Randomly cut springs in a harmonic dice lattice: the zero-point energy

Atoms of mass 1 on the infinite dice lattice (a triangular array of A sites, with a B site in every triangle joined to its corners) have one displacement x each. An A site (1/3 of all) has 6 neighbours, and a B site has 3 neighbours. A bond costs ½K(x_i − x_j)², with K = 1. Independently, with probability 3/4, each bond is removed.
Bound the quantum ground-state energy per atom, e, with ħ = 1.

Bounds and ranges, including those in percent, are rounded outwards (lower ends down, upper ends up). Gaps and other percentages come from the printed bounds.

Let ξ = 1 or 0 be the factor on a bond's stiffness, so that ξ_k = ⟨ξᵏ⟩ = 1/4 for every k ≥ 1. With D the force-constant matrix in mass-weighted coordinates, e = ½ tr √D per atom. This is 0.948023 to 0.948050 if every ξ = 1, and 0 if every ξ = 0. It is jointly concave in the ξ's and, as a trace norm, jointly convex in their square roots. By Jensen's inequality, the uniform crystal with ξ = 1/4 gives e ≤ 0.475, and that with ξ = 1/16 = ⟨√ξ⟩² gives e ≥ 0.237. The latter is also the energy of two pure domains, up to rounding.

At most μ₀ = 1/2 mode per atom can have ω > 0. The moments μ_k = tr Dᵏ per atom are sums over closed walks on the springs. Staying on one has the weight K(1/m_i + 1/m_j), and stepping to another at the same atom ±K/m. Using one bond j times brings a factor ξ_j:
μ₁ = 4ξ₁ = 1
μ₂ = 8ξ₂ + 14ξ₁² = 23/8
μ₃ = 16ξ₃ + 84ξ₁ξ₂ + 44ξ₁³ = 159/16
μ₄ = 32ξ₄ + 224ξ₁ξ₃ + 126ξ₂² + 520ξ₁²ξ₂ + 128ξ₁⁴ = 77/2
μ₅ = 64ξ₅ + 560ξ₁ξ₄ + 700ξ₂ξ₃ + 1720ξ₁²ξ₃ + 1940ξ₁ξ₂² + 2380ξ₁³ξ₂ + 340ξ₁⁵ = 41361/256

Now 2e sums ω over the modes, and μ_k sums ω²ᵏ. By Hölder's inequality, e ≤ ½√(μ₀μ₁) ≤ 0.3536 and e ≥ ½√(μ₁³/μ₂) ≥ 0.2948. Polynomials that are nonnegative for ω ≥ 0 and have no odd power beyond ω, summed over the modes, do better:
(ω − 1)²(ω − 2)²(ω² + 6ω + 11) = ω⁶ − 12ω⁴ + 75ω² − 108ω + 44 ≥ 0, so 216e ≤ 44μ₀ + 75μ₁ − 12μ₂ + μ₃, or e ≤ 0.3354.
ω(ω − 1.5)²(ω − 2)²(244ω³ + 1708ω² + 4309ω + 4116) = 244ω⁸ − 3194ω⁶ + 16155.25ω⁴ − 47655ω² + 37044ω ≥ 0, so 74088e ≥ 47655μ₁ − 16155.25μ₂ + 3194μ₃ − 244μ₄, or e ≥ 0.3179.

Such polynomials with n double roots need the moments up to μ_2n, and the best roots are Gauss nodes. The moments are exact, from an expansion in the fluctuations of ξ with the listed number of terms.
n | μ_2n/μ_(2n−1) | terms | e ≥ | e ≤ | gap/upper bound | seconds from n − 1 to n
2 | 3.87 | 272 | 0.3195 | 0.3353 | 4.7% | 0.002
3 | 4.46 | 2165 | 0.3259 | 0.3326 | 2.0% | 0.006
4 | 4.88 | 16463 | 0.3281 | 0.3317 | 1.1% | 0.04
5 | 5.23 | 121031 | 0.32911 | 0.33131 | 0.66% | 0.3
6 | 5.52 | 870921 | 0.32966 | 0.33109 | 0.43% | 5
In all, 0.32966 ≤ e ≤ 0.33109.

The random mixture lies 39.0% to 39.7% above two pure domains. At other probabilities, with n = 5:
probability | μ₁ | μ₂ | e ≥ | e ≤ | excess over domains
0.1 | 3.6 | 18.54 | 0.8887 | 0.8921 | 4.1% to 4.6%
0.25 | 3 | 13.875 | 0.7930 | 0.7989 | 11.5% to 12.4%
0.5 | 2 | 7.5 | 0.5944 | 0.6116 | 25.3% to 29.1%
0.9 | 0.4 | 0.94 | 0.137880 | 0.137989 | 45.4% to 45.6%